One proton and four neutrons in the 0f7/2 shell with an attraction in J = 6 pairs alone: bounds on the lowest I = 1/2, T = 3/2 level

One proton and four neutrons occupy one j = 7/2 orbit, a finite basis of 16 states. In MeV,
H = −n₆,
where n_J counts the pairs of angular momentum J = 0, …, 7 (isospin 1 for even J, 0 for odd). The lowest level thus has as many J = 6 pairs as its quantum numbers permit. Bound E, the lowest of the two levels with total spin I = 1/2 and isospin T = 3/2.

Bounds are rounded outwards (lower ones down, upper ones up), and the certificate's collected terms down. Gaps and percentages come from the printed numbers.

⟨H⟩ depends only on the mean n_J ≥ 0, so minimizing it under any conditions that every state obeys bounds E from below. There are 5·4/2 = 10 pairs, so E ≥ 10·(−1) = −10. Written as a sum over pairs, T² fixes Y = n₀ + n₂ + n₄ + n₆ at T(T + 1)/2 + 3·5·3/8 = 15/2. Likewise I² fixes X = 2 n₁ + 6 n₂ + 12 n₃ + 20 n₄ + 30 n₅ + 42 n₆ + 56 n₇ at I(I + 1) + 5·3·j(j + 1) = 3/4 + 945/4 = 237. These sum rules give −5.524, at n₀ = 83/42, n₁ = 5/2 and n₆ = 116/21.

The square of the rank-k multipole operator (k = 2, …, 7) can't be negative. Recoupled into pairs, it is G_k = 5 + 2 Σ R_k(J) n_J ≥ 0, with R_k(J) = −8(−1)^J{7/2 7/2 J; 7/2 7/2 k} (a 6j symbol). The isovector one (k ≥ 1) is G′_k = 15 + 2 (Σ_(J even) − 3 Σ_(J odd)) R_k(J) n_J ≥ 0. The SO(5) quasi-spin Casimir gives n₀ = [(5 − v)(17 − v)/4 + t(t + 1) − 15/4]/8 at seniority v and reduced isospin t. State counting allows (v, t) = (3, 1/2) and (5, 3/2), with n₀ = 1/2 and 0, so n₀ ≤ 1/2.

Of these 14 inequalities the minimum violates four. Each step imposes the violated one that raises the bound most. Bounds come from the unrounded minima.
1. G₃ = 5 − (462 n₀ + 286 n₁ + 22 n₂ − 186 n₃ − 202 n₄ + 6 n₅ + 238 n₆ − 98 n₇)/231 is −7.74 there. Imposing G₃ ≥ 0 gives E ≥ −4.753, at n₁ = 69/76, n₂ ≈ 2.75, n₃ = 121/76 and n₆ ≈ 4.75. In its place, n₀ ≤ 1/2 would give −5.278, G′₇ (which was −0.64) would give −5.472 and G₅ (which was −0.56) would give −5.496.
2. G₄ = 5 + (1386 n₀ + 506 n₁ − 462 n₂ − 606 n₃ + 154 n₄ + 618 n₅ − 462 n₆ + 98 n₇)/693 is −0.729 there. Imposing G₄ ≥ 0 gives E ≥ −4.704, at n₀ ≈ 0.592, n₁ ≈ 0.378, n₂ ≈ 2.20, n₃ ≈ 2.12 and n₆ ≈ 4.70.
3. Imposing n₀ ≤ 1/2 gives E ≥ −4.697, at n₀ = 1/2, n₁ ≈ 0.497, n₂ ≈ 2.24, n₃ ≈ 2.00, n₄ ≈ 0.0626 and n₆ ≈ 4.70.
Now all 14 hold. For a certificate, subtract the conditions with rounded multipliers, collect terms, and give all 10 pairs the lowest coefficient:
H ≥ H − 0.208 G₃ − 0.1255 G₄ − 0.07256 (1/2 − n₀) − 0.027 (Y − 15/2) + 0.02237 (X − 237)
≥ −6.80297 + 0.21056 n₀ + 0.21062 n₁ + 0.21069 n₂ + 0.21070 n₃ + 0.21062 n₄ + 0.56458 n₅ + 0.21050 n₆ + 1.14673 n₇
≥ −6.80297 + 10·0.21050 ≥ −4.698. The unrounded certificate, which isn't printed, proves the stronger −4.697.
Leaving out one group at a time, the linear program falls to −5.278 without the odd-rank G_k, to −4.753 without the even-rank G_k and to −4.704 without seniority, and can spare the G′_k.

Trial states in this sector bound E from above. One of greatest G₂, with n_J ≈ 0.19, 0.32, 2.95, 0.82, 1.84, 0.39, 2.53, 0.97, gives E ≤ −2.530. The best I = 1/2, T = 3/2 vector in 51 determinants (50 ms), with n_J ≈ 0.01, 0.04, 3.42, 0.52, 1.18, 1.67, 2.89, 0.27, gives E ≤ −2.890. The best vector's excess of 1.808 MeV over −4.698 comes from the certificate's terms (multiplier times value in the unrounded state), led by 0.208·3.15 for G₃ (36%), 0.35408·1.67 for n₅ (33%), 0.1255·2.17 for G₄ (15%) and 0.93623·0.268 for n₇ (14%).

For O of the form a†a†a† (T1) or a†a†a (T2), the three-body terms of O†O + OO† ≥ 0 cancel, which leaves 37 matrix conditions on the n_J, of size ≤ 8. Step 3 violates eight, above all T2 at rank 1/2 and isospin 1/2. That one implies −55 n₀ + 8 n₁ + 5 n₂ + 39 n₃ + 139 n₄ + 54 n₅ − 64 n₆ + 50 n₇ ≥ 0, where step 3 has −226, and this cut alone gives −4.370. With all 37, a minimum (uncertified) has n_J ≈ 0.40, 0.97, 1.28, 1.52, 1.62, 0.02, 4.20, 0.00.
conditions | E ≥ | gap | time
sum rules | −5.524 | 263% | <1 ms
linear program | −4.697 | 181% | 2 ms
+ T1 | −4.697 | 181% | 30 ms
+ T2 | −4.196 | 131% | 60 ms
Gaps to the upper bound are shares of the 1 MeV spread of the pair energies. So −4.196 ≤ E ≤ −2.890 MeV, with the lower bound from the T2 row, whose own certificate isn't printed.

Nearby spins have these numbers of levels, two lower bounds and upper bound.
I | levels | linear program | + T1, T2 | E ≤
1/2 | 2 | −4.697 | −4.196 | −2.890
3/2 | 4 | −4.775 | −4.283 | −3.713
5/2 | 5 | −4.892 | −4.397 | −3.927
7/2 | 6 | −5.056 | −4.542 | −3.800
9/2 | 6 | −5.255 | −4.723 | −4.308
11/2 | 6 | −5.498 | −4.940 | −4.071
13/2 | 5 | −5.771 | −5.186 | −4.841
15/2 | 4 | −6.115 | −5.374 | −4.069
A further trial vector, of unrestricted spin, puts the lowest T = 3/2 level at or below −5.189. Run on all 12 possible spins, listed or not, the linear program leaves 9/2 ≤ I ≤ 23/2 for it, the least bound among the rest being −5.056 at I = 7/2. Adding T1 and T2 leaves 15/2 ≤ I ≤ 23/2, the least bound among the rest being −5.186 at I = 13/2.